²⁴F in Elliott's model with spin–orbit coupling and pairing: Casimir bounds

²⁴F is modelled as one proton and seven neutrons in the sd shell, a finite basis of six oscillator orbitals, outside ¹⁶O. In MeV,
H = −0.05 Q·Q − Σl·s − 0.2 P,
where Q = Σ √(16π/5) r²Y₂ is Elliott's quadrupole operator within the shell (oscillator length 1), Σl·s is the spin–orbit coupling, and P is isovector pairing, which has the eigenvalue 6 on one fully coherent L = S = 0 pair. Bound the ground-state energy E.

Bounds are rounded outwards (lower ones down, upper ones up). Gaps come from the printed numbers.

E is at least the sum of the terms' separate minima, which group theory bounds. Q·Q = 4C − 3L(L + 1) ≤ 4C, with the SU(3) Casimir C = λ² + μ² + λμ + 3λ + 3μ. The orbital symmetry is a Young diagram of 8 boxes, with at most four columns (for the four spin–isospin states), the first two holding at least 7. Its greatest C comes from giving its rows to orbitals (n_z, n_x, n_y) in an extreme order, with λ = Σ(n_z − n_x) and μ = Σ(n_x − n_y). For [3 2 2 1],
3·(2,0,0) + 2·(1,1,0) + 2·(1,0,1) + (0,2,0) = (10, 4, 2), so (λ, μ) = (6, 2) and C = 76.
Another order gives 3·(2,0,0) + 2·(1,1,0) + 2·(0,2,0) + (1,0,1) = (9, 6, 1), so (λ, μ) = (3, 5) and C = 73.
The six diagrams are:
diagram | quanta | (λ, μ) | C | −0.2 C
[3 2 2 1] | (10, 4, 2) | (6, 2) | 76 | −15.2
[3 2 1 1 1] | 3·(2,0,0) + 2·(1,1,0) + (1,0,1) + (0,2,0) + (0,1,1) = (9, 5, 2) | (4, 3) | 58 | −11.6
[2 2 2 2] | 2·(2,0,0) + 2·(1,1,0) + 2·(1,0,1) + 2·(0,2,0) = (8, 6, 2) | (2, 4) | 46 | −9.2
[2 2 2 1 1] | 2·(2,0,0) + 2·(1,1,0) + 2·(0,2,0) + (1,0,1) + (0,1,1) = (7, 7, 2) | (0, 5) | 40 | −8
[3 1 1 1 1 1] | 3·(2,0,0) + (1,1,0) + (1,0,1) + (0,2,0) + (0,1,1) + (0,0,2) = (8, 4, 4) | (4, 0) | 28 | −5.6
[2 2 1 1 1 1] | 2·(2,0,0) + 2·(1,1,0) + (1,0,1) + (0,2,0) + (0,1,1) + (0,0,2) = (7, 5, 4) | (2, 1) | 16 | −3.2

Next, l·s is 1 in d5/2, 0 in s1/2 and −3/2 in d3/2. Filling in that order with protons and with neutrons, Σl·s ≤ [1·1] + [6·1 + 1·0] = 7. The SO(5) quasi-spin Casimir gives P = (8 − v)(22 − v)/8 + [t(t + 1) − T(T + 1)]/2, when v nucleons of isospin t are unpaired. For T ≥ 3, its greatest values are 12 at (v, t, T) = (0, 0, 4), 10 at (2, 1, 3), 9 at (2, 0, 3), 6 at (2, 1, 4) and 6 at (4, 2, 3). Together, E ≥ −15.2 − 1·7 − 0.2·12 = −24.6 MeV.

The density-matrix conditions DQG (⟨O†O⟩ ≥ 0 for O quadratic in the nucleon operators) and T1, T2 (⟨O†O + OO†⟩ ≥ 0 for cubic O), averaged over isospin with ⟨T²⟩ ≥ 12, treat the terms together. The caps Q·Q ≤ 304, Σl·s ≤ 7 and P ≤ 12 can be added to them. Gaps to the best upper bound are shares of the quadrupole energy's cap, 15.2 MeV, and the relaxations' means are uncertified.
method | bound | gap | ⟨Q·Q⟩ | ⟨Σl·s⟩ | ⟨P⟩ | time
separate minima | ≥ −24.60 | 50% | – | – | – | –
DQG | ≥ −28.80 | 77% | 511.49 | 0.02 | 15.99 | 80 ms
DQG, caps | ≥ −23.20 | 40% | 304.00 | 5.78 | 11.12 | 70 ms
DQG, T1, T2 | ≥ −23.67 | 43% | 389.40 | 2.02 | 10.86 | 0.8 s
DQG, T1, T2, caps | ≥ −21.90 | 32% | 304.00 | 4.58 | 10.57 | 0.9 s
Hartree–Fock | ≤ −15.21 | – | 235.33 | 2.75 | 3.49 | 0.3 s
diagonalization | ≤ −17.06 | – | 268.38 | 2.67 | 4.90 | 70 ms

The DQG optimum exceeds Q·Q's cap by 207.49 and P's cap by 3.99. Adding one cap alone raises its bound to −23.20 for Q·Q and −28.01 for P, and the other changes nothing to these digits. With T1 and T2, the optimum exceeds Q·Q's cap by 85.4. Bounding only the mean of T² admits states of lower isospin, for which these caps needn't hold. In the best trial state, the terms fall short of their caps by 0.05·(304 − 268.38) ≈ 1.78 MeV (Q·Q), 1·(7 − 2.67) ≈ 4.33 MeV (Σl·s) and 0.2·(12 − 4.90) ≈ 1.42 MeV (P). In all, −21.90 ≤ E ≤ −17.06 MeV, with the lower bound from the row for DQG, T1, T2 and caps, whose own certificate isn't printed. Since no other term can pass its cap, the ground state has ⟨Q·Q⟩ ≥ (17.06 − 1·7 − 0.2·12)/0.05 ≥ 153.